Random isotopes in a harmonic cross-linked ladder: the zero-point energy

Atoms of mass 1 on the infinite cross-linked ladder (two legs, with both diagonals in every square) have one displacement x each. A site has 2 leg bonds, 1 rung bond and 2 diagonal bonds. A bond costs ½K(x_i − x_j)², with K = 2 (leg), 4 (rung) and 1 (diagonal), and each site has a tether x². Independently, with probability 1/5, each atom has its mass multiplied by 9.
Bound the quantum ground-state energy per atom, e, with ħ = 1.

Bounds and ranges, including those in percent, are rounded outwards (lower ends down, upper ends up). Gaps and other percentages come from the printed bounds.

Let ξ = 1 or 1/9 be the factor on an atom's inverse mass, so that ξ_k = ⟨ξᵏ⟩ = 37/45, 65/81, 2917/3645, 5249/6561, 236197/295245. With D the force-constant matrix in mass-weighted coordinates, e = ½ tr √D per atom. This is 1.67677 to 1.67678 if every ξ = 1, and 0.55892 to 0.55893 if every ξ = 1/9. It is jointly concave in the ξ's and, as a trace norm, jointly convex in their square roots. By Jensen's inequality, the uniform crystal with ξ = 37/45 gives e ≤ 1.5205, and that with ξ = 169/225 = ⟨√ξ⟩² gives e ≥ 1.4532. The latter is also the energy of two pure domains, up to rounding.

At most μ₀ = 1 mode per atom can have ω > 0. The moments μ_k = tr Dᵏ per atom are sums over closed walks on the atoms. Staying has the weight 12/m, and stepping along a bond −K/m. Using one atom j times brings a factor ξ_j:
μ₁ = 12ξ₁ = 148/15
μ₂ = 144ξ₂ + 26ξ₁² = 269594/2025
μ₃ = 1728ξ₃ + 936ξ₁ξ₂ − 96ξ₁³ ≈ 1947.091
μ₄ = 20736ξ₄ + 14976ξ₁ξ₃ + 7778ξ₂² − 3836ξ₁²ξ₂ + 400ξ₁⁴ ≈ 29554.14
μ₅ = 248832ξ₅ + 224640ξ₁ξ₄ + 242040ξ₂ξ₃ − 45960ξ₁²ξ₃ − 49320ξ₁ξ₂² + 18240ξ₁³ξ₂ − 800ξ₁⁵ ≈ 459128.6

Now 2e sums ω over the modes, and μ_k sums ω²ᵏ. By Hölder's inequality, e ≤ ½√(μ₀μ₁) ≤ 1.5706 and e ≥ ½√(μ₁³/μ₂) ≥ 1.3430. Polynomials that are nonnegative for ω ≥ 0 and have no odd power beyond ω, summed over the modes, do better:
(ω − 1.5)²(ω − 4)²(ω² + 11ω + 36.25) = ω⁶ − 42.5ω⁴ + 841.5625ω² − 1996.5ω + 1305 ≥ 0, so 3993e ≤ 1305μ₀ + 841.5625μ₁ − 42.5μ₂ + μ₃, or e ≤ 1.4770.
ω(ω − 3)²(ω − 4)²(61ω³ + 854ω² + 4309ω + 8232) = 61ω⁸ − 3194ω⁶ + 64621ω⁴ − 762480ω² + 1185408ω ≥ 0, so 2370816e ≥ 762480μ₁ − 64621μ₂ + 3194μ₃ − 61μ₄, or e ≥ 1.4071.

Such polynomials with n double roots need the moments up to μ_2n, and the best roots are Gauss nodes. The moments are exact, from an expansion in the fluctuations of ξ with the listed number of terms.
n | μ_2n/μ_(2n−1) | terms | e ≥ | e ≤ | gap/upper bound | seconds from n − 1 to n
2 | 15.2 | 620 | 1.412 | 1.475 | 4.3% | 0.002
3 | 15.8 | 3218 | 1.4359 | 1.4615 | 1.8% | 0.005
4 | 16.2 | 13185 | 1.4475 | 1.4583 | 0.74% | 0.01
5 | 16.4 | 50094 | 1.4527 | 1.4574 | 0.32% | 0.06
6 | 16.6 | 182072 | 1.45488 | 1.45712 | 0.15% | 0.3
8 | 16.9 | 2191066 | 1.45633 | 1.45694 | 0.042% | 4
In all, 1.45633 ≤ e ≤ 1.45694.

The random mixture lies 0.21% to 0.26% above two pure domains, so zero-point motion strictly favours demixing. At other probabilities, with n = 7 or the domains for the lower bound:
probability | μ₁ | μ₂ | e ≥ | e ≤ | excess over domains
0.1 | 164/15 | 151.36 | 1.56654 | 1.56715 | 0.09% to 0.14%
0.25 | 28/3 | 10058/81 | 1.40024 | 1.40172 | 0.2% to 0.4%
0.5 | 20/3 | 6554/81 | 1.12107 | 1.12348 | 0.2% to 0.6%
0.75 | 4 | 362/9 | 0.84010 | 0.84256 | 0.2% to 0.5%
0.9 | 2.4 | 17.04 | 0.67070 (domains) | 0.67273 | at most 0.31%